Hydrogen in a hard sphere with a rhombic field

In atomic units and without spin, H = ½p² − 1/r + 30(x² − y²) in the continuum ball r < 1, with ψ = 0 at its wall. Enclose E, the lowest level with L_z ≡ 0 mod 2, even parity in y and odd parity in z. Levels are counted within that sector.

Bounds are rounded outwards (lower ones and floors down, upper ones up). Gaps come from the printed numbers.

Split off U = 30(x² − y²), which is at least −30 in the ball. The rest separates, and local energies bound its first levels:
level | orbital (m) | at least | with U = −30
1 | 2p (0) | 8.22 | −21.78
2 | 4f (0) | 22.89 | −7.11
3 | 4f (2) | 22.89 | −7.11
4 | 3p (0) | 27.47 | −2.53
5 | 6h (0) | 42.37 | 12.37
6 | 6h (2) | 42.37 | 12.37
7 | 6h (4) | 42.37 | 12.37
8 | 5f (0) | 52.39 | 22.39
9 | 5f (2) | 52.39 | 22.39
10 | 4p (0) | 56.75 | 26.75

Try f = r(1 − r)Y(1, 0), where Y(ℓ, m) are normalized spherical harmonics with Condon–Shortley signs, taken real and going as cos mφ.
  (x² − y²)Y(1, 0) = r²[(2√35/35)Y(3, 2)], and ⟨r²⟩ = 5/12.
With ⟨½p²⟩ = 21/2 and ⟨1/r⟩ = 7/4, E ≤ 10.5 − 1.75 ≤ 8.75, and the variance is 53.76. Temple's bound E ≥ ⟨H⟩ − variance/(ρ − ⟨H⟩) needs a floor ρ under level 2 but above ⟨H⟩, and −7.11 is too low.

To raise it, replace U by sU − 30(1 − s), so that every level rises with s. A floor ρ for one level then stays valid at larger s. There, each negative root of (H − ρ)v = μ(H − ρ)²v in a basis gives a floor ρ + 1/μ for one of the levels below (Lehmann). With 168 polynomials, and each s chosen beforehand from their Ritz values:
s | floor used | new floors, from level 1 | seconds, given the matrices
0.1 | 26.75 for level 10 | −18.79, −4.62, −3.63, 0.48, 14.71, 15.36, 16.02, 24.97, 25.79 | 0.01
0.3 | 24.97 for level 8 | −12.89, 0.26, 3.20, 6.61, 19.35, 21.27, 23.26 | 0.01
0.35 | 23.26 for level 7 | −11.43, 1.47, 4.88, 8.17, 20.50, 22.73 | 0.01
0.4 | 22.73 for level 6 | −9.97, 2.68, 6.54, 9.73, 21.66 | 0.009
0.75 | 21.66 for level 5 | 0.02, 11.03, 17.73, 20.95 | 0.009
0.8 | 20.95 for level 4 | 1.41, 12.22, 19.28 | 0.009
1 | 19.28 for level 3 | 6.89, 16.97 | 0.009
With ρ = 16.97 as the floor for level 2, the single function f gives E ≥ 8.750 − 53.76/8.22 ≥ 2.2. Three orthogonal functions, each normalized, do better:
function | row of H | row of H² | coefficient
r(1 − r)Y(1, 0) | 8.75, 3.29, 4.67 | 130.32, 247.34, 179.83 | 15
r(1 − r)(r − 5/8)Y(1, 0) | 3.29, 30.45, 3.62 | 247.34, 1489.47, 280.41 | −3
r³(1 − r)Y(3, 2) | 4.67, 3.62, 26.13 | 179.83, 280.41, 1181.36 | −1
That mixture has ⟨H⟩ ≈ 1854.45/235 ≈ 7.89, ⟨H²⟩ ≈ 17935.55/235 ≈ 76.32 and variance 14.1, so 6.3 ≤ E ≤ 7.9.

Lehmann's lower bound is Temple's for the best mixture. Here it and Ritz's upper bound use polynomials in r, x, y and z that vanish at the wall, and Δ ≈ 10.1 is the distance to level 2.
degree | functions | Lehmann from 16.97 | Ritz | gap/Δ | seconds, given the matrices
2 | 1 | 2.2 | 8.8 | 0.65 | 0.003
3 | 2 | 6.2 | 8.3 | 0.21 | 0.003
4 | 5 | 6.50 | 7.20 | 0.069 | 0.004
5 | 8 | 6.85 | 7.00 | 0.015 | 0.004
6 | 14 | 6.871 | 6.921 | 0.0050 | 0.004
8 | 30 | 6.8949 | 6.8968 | 1.9e-4 | 0.004
10 | 55 | 6.89588 | 6.89602 | 1.4e-5 | 0.006
12 | 91 | 6.8959983 | 6.8960004 | 2.1e-7 | 0.008
The first floor, −7.11, is below E itself.

The best function has ⟨x² − y²⟩ ≈ −0.101 (f has 0), and its largest weights are 0.8938 on Y(1, 0), 0.0924 on Y(3, 2), 0.0106 on Y(3, 0), 0.0025 on Y(5, 4) and 3.9e-4 on Y(5, 2) (uncertified).

Scaling the applied field:
factor | steps in s | level 2's floor before | after | lower | upper
0.1 | 1 | 19.89 | 22.38 | 8.2116 | 8.2117
0.3 | 1 | 13.89 | 21.26 | 8.1183 | 8.1184
0.7 | 3 | 1.89 | 18.84 | 7.6184 | 7.6185
1 | 7 | −7.11 | 16.97 | 6.8959 | 6.8961
1.3 | 9 | −16.11 | 15.19 | 5.7668 | 5.7669